Two-sided Dirac bounds for a quark with scalar confinement

In the continuum in three dimensions (ħ = c = 1, unit mass), the radial Dirac equations are G′ + κG/r = (1 + S + E − V)F and F′ − κF/r = (1 + S − E + V)G, with V = −0.7/r and S = 2r. The less singular solution is taken at r = 0. Bound the lowest level above −1 for κ = −1, κ = −2 and κ = 1. Errors are relative to E.

Bounds are rounded outwards (lower ones down, upper ones up). Errors come from the printed numbers.

Eliminating F shows that Q = ∫[(G′ + κG/r)²/(1 + S + E − V) + (1 + S − E + V)G²] dr vanishes on an eigenfunction. Its denominator is positive for E > −1, as V ≤ S. Completing the square with any guess y(r) for −F/G gives Q ≥ ∫(1 + y²)(L − E)G² dr, where L = V + ((1 + S)(1 − y²) + y′ − 2κy/r)/(1 + y²). So E ≥ inf L. Since Q falls as E rises, any G with Q < 0 at a trial energy puts a level below it (Talman's minimax). Averages are taken in G². From a simple start, and with coefficients from convex optimization, each step adds the term that does best and can be rounded and proved in interval arithmetic, with near ties going to the shorter formula. A few of the others, picked by rank, are compared with it, using unrounded and uncertified optima. The tables give L at a few radii, the lower bound's error, and the time to round and prove it. Errors are measured from the middle of a validated node count's interval.

Take κ = −1.
1. With y = 0.55, L = V + (0.6975(1 + S) + 1.1/r)/1.3025 ≥ 1.32, tightest at r ≈ 0.37.
2. Adding e^(−r) removes 99% of the error. That gain would be 98% as large with r e^(−0.5r) and 44% with r/(0.2 + r). With y = 0.79 − 0.3801e^(−r), y′ + 2y/r = 1.58/r + 0.3801(r − 2)e^(−r)/r and L ≥ 1.5258, tightest at r ≈ 0.20 and 0.69.
3. Adding r/√(1 + r²) removes 77% of the error. That gain would be 48% as large with r e^(−5r) and 12% with r/(4 + r²). With y = 0.85 − 0.44163e^(−r) − 0.05076r/√(1 + r²), y′ + 2y/r = 1.7/r + 0.44163(r − 2)e^(−r)/r − 0.05076(3 + 2r²)/(1 + r²)^(3/2) and L ≥ 1.52702, tightest at r ≈ 0.25 and 0.78.
A node count gives 1.527381 < E < 1.527382.
step | L(0.07) | L(0.23) | L(0.47) | L(0.79) | L(1) | error | time
1 | 2.68 | 1.41 | 1.35 | 1.56 | 1.75 | 14% | 20 ms
2 | 1.5350 | 1.5261 | 1.5265 | 1.5262 | 1.5295 | 0.10% | 80 ms
3 | 1.52739 | 1.52703 | 1.52721 | 1.52703 | 1.52786 | 0.024% | 0.2 s
G = r e^(−3r) has ⟨V + S⟩ ≈ −1.10000 and ⟨3²/(2.554 + S − V)⟩ ≈ 1.65375, whose sum is below 0.554, so E ≤ 1.554 (1.7%). The Schrödinger equation gives about 2.916, rest mass included, which these bounds exclude even without the node count.

Take κ = −2.
1. With y = 0.43, L = V + (0.8151(1 + S) + 1.72/r)/1.1849 ≥ 2.72, tightest at r ≈ 0.74.
2. Adding r/√(4 + r²) removes 94% of the error. That gain would be 99% as large with r/(2 + r). With y = 0.234 + 0.527r/√(4 + r²), y′ + 4y/r = 0.936/r + 2.108(5 + r²)/(4 + r²)^(3/2) and L ≥ 2.902, tightest at r ≈ 0.63 and 1.6.
3. Adding r/√(0.25 + r²) removes 94% of the error. That gain would be 97% as large with 1/(1 + r). With y = 0.1838 + 0.4926r/√(4 + r²) + 0.07087r/√(0.25 + r²), y′ + 4y/r = 0.7352/r + 1.9704(5 + r²)/(4 + r²)^(3/2) + 0.14174(5 + 16r²)/(1 + 4r²)^(3/2) and L ≥ 2.91306, tightest at r ≈ 0.16, 0.62 and 1.2.
A node count gives 2.913795 < E < 2.913796.
step | L(0.3) | L(0.53) | L(0.82) | L(1.2) | L(2) | error | time
1 | 3.61 | 2.84 | 2.73 | 2.97 | 3.82 | 6.7% | 10 ms
2 | 3.007 | 2.906 | 2.907 | 2.908 | 2.915 | 0.40% | 0.1 s
3 | 2.91603 | 2.91338 | 2.91355 | 2.91307 | 2.9457 | 0.025% | 0.2 s
G = r² e^(−2.9r) has ⟨V + S⟩ = 4113/5800 ≈ 0.70914 and ⟨2.9²/(3.969 + S − V)⟩ ≈ 1.25932, whose sum is below 1.969, so E ≤ 2.969 (1.9%). G = r² e^(−4.1√(r² + 0.64)) has ⟨V + S⟩ ≈ 0.680291 and ⟨(4.1r/√(0.64 + r²))²/(3.9202 + S − V)⟩ ≈ 1.239881, whose sum is below 1.9202, so E ≤ 2.9202 (0.22%).

Take κ = 1.
1. With y = −0.6, L = V + (0.64(1 + S) + 1.2/r)/1.36 ≥ 1.29, tightest at r ≈ 0.44.
2. Adding e^(−2r) removes 94% of the error. That gain would be 96% as large with r/(0.5 + r). With y = 0.35 − 2.07e^(−2r), y′ − 2y/r = −0.7/r + 4.14(1 + r)e^(−2r)/r and L ≥ 2.687, tightest at r ≈ 0.31 and 0.95.
3. Adding r/(0.2 + r) removes 66% of the error. That gain would be 95% as large with r/√(0.04 + r²). With y = −1.2 − 1.248e^(−2r) + 1.697r/(0.2 + r), y′ − 2y/r = 2.4/r + 2.496(1 + r)e^(−2r)/r − 8.485(1 + 10r)/(1 + 5r)² and L ≥ 2.748, tightest at r ≈ 0.27 and 0.81.
A node count gives 2.7800 < E < 2.7801.
step | L(0.08) | L(0.3) | L(0.62) | L(1) | L(2) | error | time
1 | 2.83 | 1.36 | 1.35 | 1.59 | 2.44 | 54% | 10 ms
2 | 3.826 | 2.688 | 2.734 | 2.689 | 3.547 | 3.3% | 70 ms
3 | 2.878 | 2.751 | 2.761 | 2.770 | 3.537 | 1.2% | 0.2 s
G = r² e^(−3.4r) has ⟨V + S⟩ = 477/1700 ≈ 0.28059 and ⟨(3/r − 3.4)²/(3.826 + S − V)⟩ ≈ 1.54485, whose sum is below 1.826, so E ≤ 2.826 (1.7%).

Without the node counts, the best bounds above put E(−2) − E(−1) between 1.359 and 1.394, and E(1) − E(−2) between −0.173 and −0.087, which fixes the sign of this spin–orbit splitting.